Diffusion coefficient of an exclusion process with neighbour-dependent hopping

Each site of an infinite chain is empty (0) or holds a particle (1). Strings of adjacent sites change at these rates:
0100 ⇌ 0010: 10 both ways
0101 ⇌ 0011: 10 both ways
1100 ⇌ 1010: 10 both ways
1101 ⇌ 1011: 1 both ways
In equilibrium the sites are independent, and 0, 1 have probabilities 2/3, 1/3. Particles are conserved, so there is no gap: if nothing else is conserved, hydrodynamics predicts that a wave of small wave number k relaxes at the rate Dk². Bound the Green–Kubo coefficient D.

Bounds are rounded outwards (lower ones down, upper ones up). Percentages come from the printed bounds, and the one after “at least” is rounded down.

The density is 1/3, and the particle number's variance per site is χ = 2/9. By the Varadhan–Spohn formula, Dχ is the infimum of ΣPc(d + δG)². The sum is over the forward moves, of probability P, rate c and particle displacement d, and δG is the change in any weighted count G of local patterns. G = 0 gives Dχ ≤ (8/81)(10) + (4/81)(10) + (4/81)(10) + (2/81) = 2, so D ≤ 9.

Upper bounds. Let N count a pattern, with * for any site. Scaling one count optimally removes b²/A, where b = ΣPc·d·δG and A = ΣPc·δG². For G = N(1*11) − N(11*1), the flux Pc splits by (d, δG) as (1, −1): 3200/6561, (1, 0): 2710/2187, (1, 1): 560/2187, (1, 2): 112/6561. The distinct gains from a pattern of up to 4 sites that contains no 0, alone or less its mirror image:
G | b | A | D ≤
N(1*11) | −8/81 | 304/729 | 8.895
N(1*11) − N(11*1) | −16/81 | 592/729 | 8.784

Lower bounds. Take other reversible rates a, of either sign, on the same moves, such that forward minus backward rates in a window equal h(window less its last site) − h(window less its first). Then ΣPa·δG = 0 for every G, and Cauchy–Schwarz gives Dχ ≥ (ΣPad)²/Σ(Pa²/c).
With each rule padded to 4 sites, take a = 7 for 0100→0010, 4 for 0101→0011, 4 for 1100→1010, 1 for 1101→1011. Then h = 7[*1*] − 3[*11] + 3[1*1] − 3[11*], where brackets test a pattern. So Dχ ≥ (10/9)²/(2/3), and D ≥ 25/3.
With each rule padded to 6 sites, take a = 9 for 001000→000100, 11 for 001001→000101, 11 for 101000→100100, 13 for 101001→100101, 7 for 001010→000110, 6 for 001011→000111, 9 for 101010→100110, 8 for 101011→100111, 7 for 011000→010100, 9 for 011001→010101, 6 for 111000→110100, 8 for 111001→110101, 2 for 011010→010110, 1 for 011011→010111, 1 for 111010→110110, and otherwise 0. Then h = 9[**1**] + 2[**1*1] − 2[**11*] − 3[**111] − 2[*1**1] + 4[*1*1*] + 3[*1*11] − 2[*11**] − 3[*111*] − 2[1**1*] + 2[1*1**] + 3[11*1*] − 3[111**]. So Dχ ≥ (16/9)²/(676/405), and D ≥ 8.520.

Optimizing over all patterns, or all such rates, within a window:
sites | independent choices of a | D ≥ | D ≤ | seconds
2 | – | – | 9.000 | <0.01
3 | – | – | 9.000 | <0.01
4 | 2 | 8.333 | 8.784 | <0.01
5 | – | – | 8.7727 | 0.01
6 | 4 | 8.529 | 8.7695 | 0.04
7 | – | – | 8.7689 | 0.1
8 | 10 | 8.752 | 8.7687 | 0.8
10 | 32 | 8.7659 | – | 1

So 8.7659 ≤ D ≤ 8.7687, a width of 0.032% of the upper bound. The uncorrelated estimate G = 0 is too high by at least 2.6%. With the same rates at other densities (a on 8 sites, G on 7):
density | bound from G = 0 | D ≥ | D ≤
1/19 | 9.976 | 9.960 | 9.962
1/7 | 9.817 | 9.733 | 9.740
3/5 | 6.760 | 6.503 | 6.514
9/11 | 3.976 | 3.883 | 3.886